A Schur complement for two electrons on a Möbius ladder of four rungs

The bonds ⟨ij⟩ are 1–2, 1–5, 1–8, 2–3, 2–6, 3–4, 3–7, 4–5, 4–8, 5–6, 6–7, 7–8. An up and a down electron hop with amplitude −t, and have energy U on the same site and V on bonded sites. Enclose the lowest eigenvalue E₀ for
  (a) t = 1; U = 2; V = 2
  (b) t = 2; U = 4; V = 1
  (c) t = 1; U = 12; V = −4

Bounds, including intermediate ones, are rounded outwards (lower ones down, upper ones up). Percentages come from the rounded numbers as printed.

(a) Let ψ depend on the particles' sites, in the order named. No off-diagonal element is positive, so by Perron–Frobenius some ground state is nonnegative and has every symmetry. Up to the site permutations (1 2 3 4 5 6 7 8) and (1 3)(4 8)(5 7), and exchanging the electrons, the amplitudes (with their weights) are ψ₁ on [1,1] (8), ψ₂ on [1,2] (16), ψ₃ on [1,3] (16), ψ₄ on [1,4] (16), ψ₅ on [1,5] (8). The weight w counts the configurations that share an amplitude. H is symmetric for the squared norm Σ wψ², and ⟨H⟩ = Σ wψ(Hψ)/Σ wψ². On the amplitudes, H acts as
  (Hψ)₁ = 2ψ₁ − 4ψ₂ − 2ψ₅
  (Hψ)₂ = −2ψ₁ + 2ψ₂ − 2ψ₃ − 2ψ₄
  (Hψ)₃ = −2ψ₂ − 2ψ₃ − 2ψ₄
  (Hψ)₄ = −2ψ₂ − 2ψ₃ − 2ψ₅
  (Hψ)₅ = −2ψ₁ − 4ψ₄ + 2ψ₅

Single out ψ₃, which has the lowest diagonal entry. Call its index a, and write Hₐₖ for the coefficient of ψₖ in (Hψ)ₐ. The block Q of the other amplitudes has no positive off-diagonal element. So for any positive vector u, it exceeds the diagonal matrix of the ratios dₖ = (Qu)ₖ/uₖ by a sum of squares. Eliminating those amplitudes then proves H ≥ E, if E is below every dₖ and Σₖ HₐₖHₖₐ/(dₖ − E) ≤ Hₐₐ − E. With u = (1, …, 1) the ratios are −4, −2, −4, −4, and E = −5.61 passes:
  4/(−2 + 5.61) + 4/(−4 + 5.61) ≤ 3.5926 ≤ −2 + 5.61 = 3.61.

With u = (19, 23, 30, 22) the ratios are −98/19, −52/23, −3, −57/11, and E = −5.2 passes:
  4/(−52/23 + 5.2) + 4/(−3 + 5.2) ≤ 3.1792 ≤ −2 + 5.2 = 3.2.

For an upper bound, ψ = (5, 6, 9, 8, 6) has Hψ = (−26, −32, −46, −42, −30) and ⟨H⟩ = (−1040 − 3072 − 6624 − 5376 − 1440)/(200 + 576 + 1296 + 1024 + 288) = −2194/423 ≤ −5.1867. Second-order perturbation theory, Hₐₐ − Σₖ HₐₖHₖₐ/(Hₖₖ − Hₐₐ), gives −2 − 1 − 2 = −5, provably too high.

Hence −5.2 ≤ E₀ ≤ −5.1867, a gap of 0.26% of the trial energy's depth below the best unsymmetrized configuration (at 0). Numerically (uncertified) E₀ ≈ −5.1880, so the lower bound has 90% of the slack.

(b) Now
  (Hψ)₁ = 4ψ₁ − 8ψ₂ − 4ψ₅
  (Hψ)₂ = −4ψ₁ + ψ₂ − 4ψ₃ − 4ψ₄
  (Hψ)₃ = −4ψ₂ − 4ψ₃ − 4ψ₄
  (Hψ)₄ = −4ψ₂ − 4ψ₃ − 4ψ₅
  (Hψ)₅ = −4ψ₁ − 8ψ₄ + ψ₅

Single out ψ₃. With u = (1, …, 1) the ratios are −8, −7, −8, −11, and E = −11.71 passes:
  16/(−7 + 11.71) + 16/(−8 + 11.71) ≤ 7.7097 ≤ −4 + 11.71 = 7.71.

With u = (20, 25, 28, 25) the ratios are −11, −167/25, −50/7, −279/25, and E = −11.31 passes:
  16/(−167/25 + 11.31) + 16/(−50/7 + 11.31) ≤ 7.2953 ≤ −4 + 11.31 = 7.31.

For an upper bound, ψ = (4, 5, 6, 6, 5) has Hψ = (−44, −59, −68, −64, −59) and ⟨H⟩ = (−1408 − 4720 − 6528 − 6144 − 2360)/(128 + 400 + 576 + 576 + 200) = −529/47 ≤ −11.2553. Second-order perturbation theory gives −4 − 16/5 − 4 = −11.2, provably too high.

Hence −11.31 ≤ E₀ ≤ −11.2553, a gap of 0.49% of the trial energy's depth below the best unsymmetrized configuration (at 0). Numerically E₀ ≈ −11.2668, so the lower bound has 79% of the slack.

(c) Now
  (Hψ)₁ = 12ψ₁ − 4ψ₂ − 2ψ₅
  (Hψ)₂ = −2ψ₁ − 4ψ₂ − 2ψ₃ − 2ψ₄
  (Hψ)₃ = −2ψ₂ − 2ψ₃ − 2ψ₄
  (Hψ)₄ = −2ψ₂ − 2ψ₃ − 2ψ₅
  (Hψ)₅ = −2ψ₁ − 4ψ₄ − 4ψ₅

Single out ψ₂. With u = (4, 7, 8, 12) the ratios are 6, −30/7, −19/4, −22/3, and E = −7.4 passes:
  8/(6 + 7.4) + 4/(−30/7 + 7.4) + 4/(−19/4 + 7.4) ≤ 3.3909 ≤ −4 + 7.4 = 3.4.

For an upper bound, ψ = (4, 12, 8, 9, 13) has Hψ = (−26, −90, −58, −66, −96) and ⟨H⟩ = (−832 − 17280 − 7424 − 9504 − 9984)/(128 + 2304 + 1024 + 1296 + 1352) = −804/109 ≤ −7.3761. Ignoring the degeneracy H₂₂ = H₅₅, second-order perturbation theory gives −4 − 1/2 − 2 − 1 = −7.5, provably too low.

Hence −7.4 ≤ E₀ ≤ −7.3761, a gap of 0.71% of the trial energy's depth below the best unsymmetrized configuration (at −4). Numerically E₀ ≈ −7.3781, so the lower bound has 92% of the slack.